Stark shift of methylamine borane at 40 kV/cm

Treat methylamine borane (SMILES [BH3-][NH2+]C) as a rigid rotor with principal axes a, b and c, ignoring nuclear spin. Its calculated dipole (B3LYP/def2-SVPD) is 4.73 D along the a axis and 2.49 D along the b axis. With no angular momentum about the field, a state is a function of the field's direction n = (x, y, z) in the frame (a, b, c). In GHz, with its rounded rotational constants, a coupling of 0.5034 per D·kV/cm and L = −i n×∇ on the unit sphere,

H = 28.3 L_x² + 8.19 L_y² + 7.27 L_z² − 95.2x − 50.1y.

Bound its lowest eigenvalue E, and how well 40 kV/cm orients the dipole. All claims are about this model, not about experiment.

Bounds, including derived ones and any figure marked "at least", are rounded outwards (lower ones down, upper ones up), and the field term's minimum is rounded down. Gaps and percentages come from the printed bounds.

The field term alone gives E ≥ −107.579. To use the kinetic energy, take Barta's bound E ≥ min Hψ/ψ with ψ = exp(k·n). The linear part of this local energy is (15.46k_x − 95.2)x + (35.57k_y − 50.1)y, when k_z = 0, and the rest is −28.3(n×k)_x² − 8.19(n×k)_y² − 7.27(n×k)_z². Cancelling the linear part, with k ≈ (6.16, 1.41, 0), proves E ≥ −367, worse than before. The better choice k = (1.9, 0.7, 0) has

Hψ/ψ ≈ −65.826x − 25.201y − 3.562x² + 19.338xy − 26.245y² − 43.433z².

Add 43.44(x² + y² + z² − 1), which is zero, and complete the squares:

39.88(x + 0.2425y − 0.8253)² + 14.85(y − 0.3111)² + 0.0071z² − 72.042.

Done in exact fractions, this gives E ≥ −72.05.

From above, k = (2.3, 0.8, 0) has |⟨n⟩| = coth 2|k| − 1/(2|k|) = 0.794792, with |k| = 2.43516, and energy (0.794792/2.43516)(7.73·2.3² + 17.785·0.8² − 95.2·2.3 − 50.1·0.8). Hence E ≤ −67.48.

For a convergent ladder, keep the spherical harmonics up to J, and within the rest replace the field term by its minimum, about −107.579. That lowers H and leaves only shell J + 1 coupled; higher shells lie above 7.27(J + 2)(J + 3) − 107.579. At J = 0 the coupled levels solve E = −95.2²/[3(−92.1 − E)] − 50.1²/[3(−72.0 − E)], the rest of shell 1 lies at −71.1, and the bound is the least of all these.

J | lower | Ritz (upper) | gap/|E| | time
0 | −122 | 0 | 180% | 5 ms
1 | −97 | −53 | 65% | 6 ms
2 | −71.9 | −65.5 | 9.5% | 6 ms
3 | −67.81 | −67.48 | 0.49% | 7 ms
4 | −67.664 | −67.652 | 0.018% | 8 ms
5 | −67.65987 | −67.65966 | 0.00031% | 8 ms
6 | −67.659816 | −67.659812 | 5.9×10⁻⁶% | 9 ms

So the exponentials miss E by 6.5% from below and 0.27% from above, and the ladder passes them at J = 2 and J = 4. Second-order perturbation theory, −(95.2²/15.46 + 50.1²/35.57)/3 = −219, is too low by at least 150. Harmonic libration about the field, with quanta 39.55 and 51.97, gives half their sum less 107.579, or −61.82, too high by at least 5.8. Taken alone, the dipole along a gives [−60.822, −60.821] and the dipole along b gives [−17.812, −17.811]; their sum is too low by at least 10.

E is concave in the field, and its slope against the relative field is −√(95.2² + 50.1²)⟨cos⟩, for the angle between dipole and field. At 39.6 and 40.4 kV/cm it is at least −66.8129 and −68.5079, against at most −67.6598 midway. So (−66.8129 + 67.6598)/0.01 ≤ √(95.2² + 50.1²)⟨cos⟩ ≤ (−67.6598 + 68.5079)/0.01, and for methylamine borane ⟨cos⟩ lies in [0.7872, 0.7884]. The last Ritz state has ⟨n⟩ = (0.749, 0.269, 0), uncertified, for a dipole along (0.885, 0.466, 0). The next eigenvalue of this H, 15.46 above E without a field, lies in [−16.75632, −16.75621] by the last row's matrices, which is 50.9034 to 50.9037 above it.

Gaps and ratios use the printed bounds unless stated. Intermediate decimals and uncertified values are each rounded from full precision. The comparisons with E use the table's best bounds, which are tighter than the worked exponentials'.